Density-matrix bounds for H₃SiAlH₂ as the Al–Si bond stretches, (4e, 5o)

The model geometry is Cs, with these bond lengths in Å: Al–Si 2.46; Al–H1 1.59; Al–H2 1.59; Si–H3 1.49; Si–H4, Si–H5 1.50. Angles: H3–Si–Al 113°, H4–Si–Al 111°, H1–Al–Si 121°, H2–Al–Si 120°. Dihedrals: H4–Si–Al–H1 −121°, H3–Si–Al–H1 0°, H2–Al–Si–H3 180°. From there Al–Si is set to r = 2.46, 3, 3.6, 4.2, 4.9 and 6.2 Å, the pieces moving rigidly. At each point H is the Coulomb Hamiltonian of 4 electrons in the 5 natural orbitals of a ¹A′ CASSCF/cc-pVDZ solution, with 14 inner orbitals (11 a′, 3 a″) kept full. This finite model is defined by its integrals in double precision, and its lower bounds say nothing about the continuum.

Orbitals at 2.46 Å (Cs labels; main atomic weights; outer means beyond the valence shells):
1 (a′): σ(Al–Si); Si 3p 38%, Al 3s 22%, Al 3p 22%
2 (a′): σ(Al–H2); H2 1s 56%, Al 3p 31%
3 (a′): σ*(Al–Si, Al–H2); Al 3s 37%, H2 1s 30%
4 (a′): σ*(Al–Si, Al–H2); Al 3p 48%, Si 3p 13%, non-valence 15%
5 (a″): outer

E(r) is H's lowest singlet eigenvalue, in millihartree (mEh) from −533.730 hartree. The correlation energy will mean its depth below the restricted Hartree–Fock solution of H that is reached from Φ, the closed-shell determinant of these orbitals with most weight in that state. How do the lower bounds hold up along this path, and do MP2 or coupled cluster fall below them?

Energy bounds are rounded outwards (lower ones down, upper ones up), and MP2, CCSD and CCSD(T) energies towards E. The bounds' gaps, and the percentages that follow, come from the printed numbers, and are rounded up where marked ≤.

⟨H⟩ is linear in the one- and two-electron density matrices (the moments), so its minimum under conditions that every state obeys is a lower bound, here certified in interval arithmetic. The minimizing moments are called the optimum. With annihilators a, occupations n = a†a and their total N, ⟨B†B⟩ ≥ 0 for any linear combination B of monomials aa (D), a†a† (Q) or a†a (G). For aaa (T1) or a†aa (T2), the three-electron terms cancel in ⟨B†B + BB†⟩ ≥ 0. The moments are spin-invariant, and obey the sum rules ⟨X(N − 4)⟩ = ⟨XS_z⟩ = 0 for X = 1 or a†a.

Full CI gives the trial state Ψ (¹A′), which is numerically exact, so the gaps below are the lower bounds' own slack.
r | natural occupations | weight of Φ | correlation energy | E ≤
2.46 Å | 1.98 1.97 0.02 0.01 0.01 | 0.98 | 27.5 | −27.762
3 Å | 1.97 1.95 0.05 0.02 0.01 | 0.96 | 35.0 | −10.405
3.6 Å | 1.97 1.84 0.16 0.02 0.01 | 0.91 | 48.9 | 25.060
4.2 Å | 1.97 1.63 0.37 0.02 0.01 | 0.80 | 71.1 | 48.699
4.9 Å | 1.97 1.35 0.65 0.02 0.01 | 0.66 | 103 | 59.812
6.2 Å | 1.97 1.08 0.92 0.02 0.01 | 0.53 | 148 | 63.252

Lower bounds, with each gap as a share of the correlation energy:
r | DQ | DQG | DQG+T1 | DQG+T1+T2
2.46 Å | −36.67 (32%) | −27.946 (0.67%) | −27.780 (0.065%) | −27.763 (≤ 0.0037%)
3 Å | −21.71 (32%) | −10.639 (0.67%) | −10.436 (0.089%) | −10.406 (≤ 0.0029%)
3.6 Å | 14.27 (22%) | 24.757 (0.62%) | 25.024 (0.074%) | 25.059 (≤ 0.0021%)
4.2 Å | 38.23 (15%) | 48.387 (0.44%) | 48.667 (0.045%) | 48.698 (≤ 0.0015%)
4.9 Å | 49.32 (10%) | 59.550 (0.25%) | 59.789 (0.022%) | 59.811 (≤ 0.00098%)
6.2 Å | 52.20 (7.5%) | 63.037 (0.15%) | 63.243 (0.0061%) | 63.251 (≤ 0.00068%)
mean seconds | 0.04 | 0.07 | 0.1 | 0.3

Next is the DQG optimum, uncertified. An eigenvalue is the least value of a condition's mean square over B with coefficients of norm 1 (– if above −10⁻⁵).
r | DQG gap | largest difference from Ψ's occupations | T1 eigenvalue | T2 eigenvalue | gap closed by T1
2.46 Å | 0.184 | 0.0003 | −0.00036 | −0.00077 | 90%
3 Å | 0.234 | 0.0005 | −0.00047 | −0.0011 | 87%
3.6 Å | 0.303 | 0.0007 | −0.00073 | −0.0016 | 88%
4.2 Å | 0.312 | 0.0006 | −0.00098 | −0.0022 | 90%
4.9 Å | 0.262 | 0.0013 | −0.0011 | −0.0029 | 91%
6.2 Å | 0.215 | 0.0008 | −0.0012 | −0.0034 | 96%

At 2.46 Å, Ψ has the leading weights |22000⟩ 0.978, |20200⟩ 0.0071, |20002⟩ 0.0033 (digits are occupations of that point's natural orbitals, in order). The DQG optimum violates T2, for example on orbitals 3, 4 [σ*(Al–Si, Al–H2)] and 5 [outer]. Take B₁ = a†₃↓a₅↑a₄↑, B₂ = a†₄↓a₅↑a₃↑ and B₃ = a†₅↓a₄↑a₃↑ (braces are anticommutators).
rounded mean of | Ψ | DQG
{B₁†, B₁} = (1−n₃↓)n₄↑n₅↑ + n₃↓(1−n₄↑)(1−n₅↑) = n₃↓ − n₃↓n₄↑ − n₃↓n₅↑ + n₄↑n₅↑ | 0.00865 | 0.00885
{B₂†, B₂} = n₃↑(1−n₄↓)n₅↑ + (1−n₃↑)n₄↓(1−n₅↑) | 0.00314 | 0.00370
{B₃†, B₃} = n₃↑n₄↑(1−n₅↓) + (1−n₃↑)(1−n₄↑)n₅↓ | 0.00369 | 0.00313
{B₁†, B₂} = −[n₅↑ + (1−n₅↑)]a†₄↑a†₄↓a₃↓a₃↑ = −a†₄↑a†₄↓a₃↓a₃↑ | −0.00376 | −0.00446
{B₁†, B₃} = [n₄↑ + (1−n₄↑)]a†₅↑a†₅↓a₃↓a₃↑ = a†₅↑a†₅↓a₃↓a₃↑ | 0.00506 | 0.00517
{B₂†, B₃} = −[n₃↑ + (1−n₃↑)]a†₅↑a†₅↓a₄↓a₄↑ = −a†₅↑a†₅↓a₄↓a₄↑ | −0.00122 | −0.00143
For B = B₁ + B₂ − B₃, the last column gives ⟨B†B + BB†⟩ = 0.00885 + 0.00370 + 0.00313 − 2×0.00446 − 2×0.00517 + 2×0.00143 = −0.00072, against 0.00028 in Ψ. Alone, this 3×3 block gives E ≥ −27.917, closing 16% of the gap.

That optimum also violates T1, for example on orbitals 1 [σ(Al–Si)], 2 [σ(Al–H2)] and 3, 4 [σ*(Al–Si, Al–H2)]. Take B₁ = a₄↓a₂↑a₁↑ and B₂ = a₃↓a₂↑a₁↑.
rounded mean of | Ψ | DQG
{B₁†, B₁} = n₁↑n₂↑n₄↓ + (1−n₁↑)(1−n₂↑)(1−n₄↓) = 1 − n₁↑ − n₂↑ − n₄↓ + n₁↑n₂↑ + n₁↑n₄↓ + n₂↑n₄↓ | 0.00004 | 0.00050
{B₂†, B₂} = n₁↑n₂↑n₃↓ + (1−n₁↑)(1−n₂↑)(1−n₃↓) | 0.00005 | 0.00023
{B₁†, B₂} = [n₁↑n₂↑ − (1−n₁↑)(1−n₂↑)]a†₄↓a₃↓ = −(1 − n₁↑ − n₂↑)a†₄↓a₃↓ | 0.00001 | 0.00039
In the last column the cross term's size exceeds the Cauchy–Schwarz limit √(0.00050×0.00023) = 0.00034. For B = 2B₁ − 3B₂, ⟨B†B + BB†⟩ = 4×0.00050 + 9×0.00023 − 12×0.00039 = −0.00061, against 0.00049 in Ψ. Alone, this 2×2 block gives E ≥ −27.941, closing 2.7% of the gap.

At 4.2 Å, where the DQG gap is largest in mEh, Ψ has the leading weights |22000⟩ 0.804, |20200⟩ 0.181, |02020⟩ 0.0064. The DQG optimum violates T2, for example on orbitals 1 [σ(Al–H2)], 2 [σ(Al–Si)] and 3 [σ*(Al–Si)]. Take B₁ = a†₁↓a₃↑a₁↑ and B₂ = a†₁↓a₂↑a₁↑.
rounded mean of | Ψ | DQG
{B₁†, B₁} = n₁↑(1−n₁↓)n₃↑ + (1−n₁↑)n₁↓(1−n₃↑) = n₁↓ − n₁↑n₁↓ + n₁↑n₃↑ − n₁↓n₃↑ | 0.00031 | 0.00017
{B₂†, B₂} = n₁↑(1−n₁↓)n₂↑ + (1−n₁↑)n₁↓(1−n₂↑) | 0.00019 | 0.00000
{B₁†, B₂} = [n₁↑(1−n₁↓) − (1−n₁↑)n₁↓]a†₃↑a₂↑ = (n₁↑ − n₁↓)a†₃↑a₂↑ | 0.00015 | 0.00036
In the last column B₂ has a mean square of about zero, which by Cauchy–Schwarz leaves no room for such a cross term. For B = B₁ − B₂, ⟨B†B + BB†⟩ = 0.00017 + 0.00000 − 2×0.00036 = −0.00055, against 0.00020 in Ψ. Alone, this 2×2 block gives E ≥ 48.399, closing 3.8% of the gap.

That optimum also violates T1, for example on orbitals 1 [σ(Al–H2)], 2 [σ(Al–Si)], 3 [σ*(Al–Si)] and 4 [σ*(Al–H2)]. Take B₁ = a₄↑a₂↓a₂↑ and B₂ = a₃↓a₂↑a₁↑.
rounded mean of | Ψ | DQG
{B₁†, B₁} = n₂↑n₂↓n₄↑ + (1−n₂↑)(1−n₂↓)(1−n₄↑) = 1 − n₂↑ − n₂↓ − n₄↑ + n₂↑n₂↓ + n₂↑n₄↑ + n₂↓n₄↑ | 0.18940 | 0.19048
{B₂†, B₂} = n₁↑n₂↑n₃↓ + (1−n₁↑)(1−n₂↑)(1−n₃↓) | 0.00019 | 0.00013
{B₁†, B₂} = −[n₂↑ + (1−n₂↑)]a†₂↓a†₄↑a₃↓a₁↑ = −a†₂↓a†₄↑a₃↓a₁↑ | −0.00360 | −0.00622
In the last column the cross term's size exceeds the Cauchy–Schwarz limit √(0.19048×0.00013) = 0.00498. For B = B₁ + 23B₂, ⟨B†B + BB†⟩ = 0.19048 + 529×0.00013 − 46×0.00622 = −0.02687, against 0.12431 in Ψ. Alone, this 2×2 block gains next to nothing.

At 6.2 Å, Ψ has the leading weights |22000⟩ 0.532, |20200⟩ 0.454, |02020⟩ 0.0043. The DQG optimum violates T2, for example on orbitals 1 [σ(Al–H2)], 2 [σ(Al–Si)] and 3 [σ*(Al–Si)]. Take B₁ = a†₁↓a₃↑a₁↑ and B₂ = a†₁↓a₂↑a₁↑.
rounded mean of | Ψ | DQG
{B₁†, B₁} = n₁↑(1−n₁↓)n₃↑ + (1−n₁↑)n₁↓(1−n₃↑) = n₁↓ − n₁↑n₁↓ + n₁↑n₃↑ − n₁↓n₃↑ | 0.0003 | 0.0001
{B₂†, B₂} = n₁↑(1−n₁↓)n₂↑ + (1−n₁↑)n₁↓(1−n₂↑) | 0.0003 | 0.0000
{B₁†, B₂} = [n₁↑(1−n₁↓) − (1−n₁↑)n₁↓]a†₃↑a₂↑ = (n₁↑ − n₁↓)a†₃↑a₂↑ | 0.0002 | 0.0010
In the last column B₂ has a mean square of about zero, which by Cauchy–Schwarz leaves no room for such a cross term. For B = B₁ − B₂, ⟨B†B + BB†⟩ = 0.0001 + 0.0000 − 2×0.0010 = −0.0019, against 0.0002 in Ψ. Alone, this 2×2 block, the better of two tried, gives E ≥ 63.045, closing 3.7% of the gap.

MP2, CCSD (iterated from the CISD amplitudes) and CCSD(T) are floating-point values for the same H, on the restricted Hartree–Fock solution that Φ relaxes to. A value below a lower bound is marked with the first rung that shows it. Unmarked values lie above E.
r | HOMO–LUMO gap (hartree) | MP2 | CCSD | CCSD(T)
2.46 Å | 0.77 | −18.4 | −27.742 | −27.755
3 Å | 0.54 | 3.1 | −10.346 | −10.383
3.6 Å | 0.37 | 47.1 | 25.247 | 25.125
4.2 Å | 0.27 | 84.5 | 49.16 | 48.813
4.9 Å | 0.19 | 112.1 | 60.67 | 59.841
6.2 Å | 0.12 | 117.7 | 64.52 | 62.85 < DQG
CCSD(T) is below this H's exact energy at 6.2 Å, by at least 63.251 − 62.85 = 0.401 mEh (0.27% of the correlation energy).

One point's lower bound and another's upper bound enclose E(6.2 Å) − E(2.46 Å), which the trial energies put at 91.014.
conditions | at least | at most | width over that
DQG | 63.037 − (−27.762) = 90.799 | 63.252 − (−27.946) = 91.198 | 0.44%
DQG+T1 | 63.243 − (−27.762) = 91.005 | 63.252 − (−27.780) = 91.032 | 0.030%
DQG+T1+T2 | 63.251 − (−27.762) = 91.013 | 63.252 − (−27.763) = 91.015 | 0.0022%
DQ proves that 2.46 Å is the lowest of these points in this orbital space.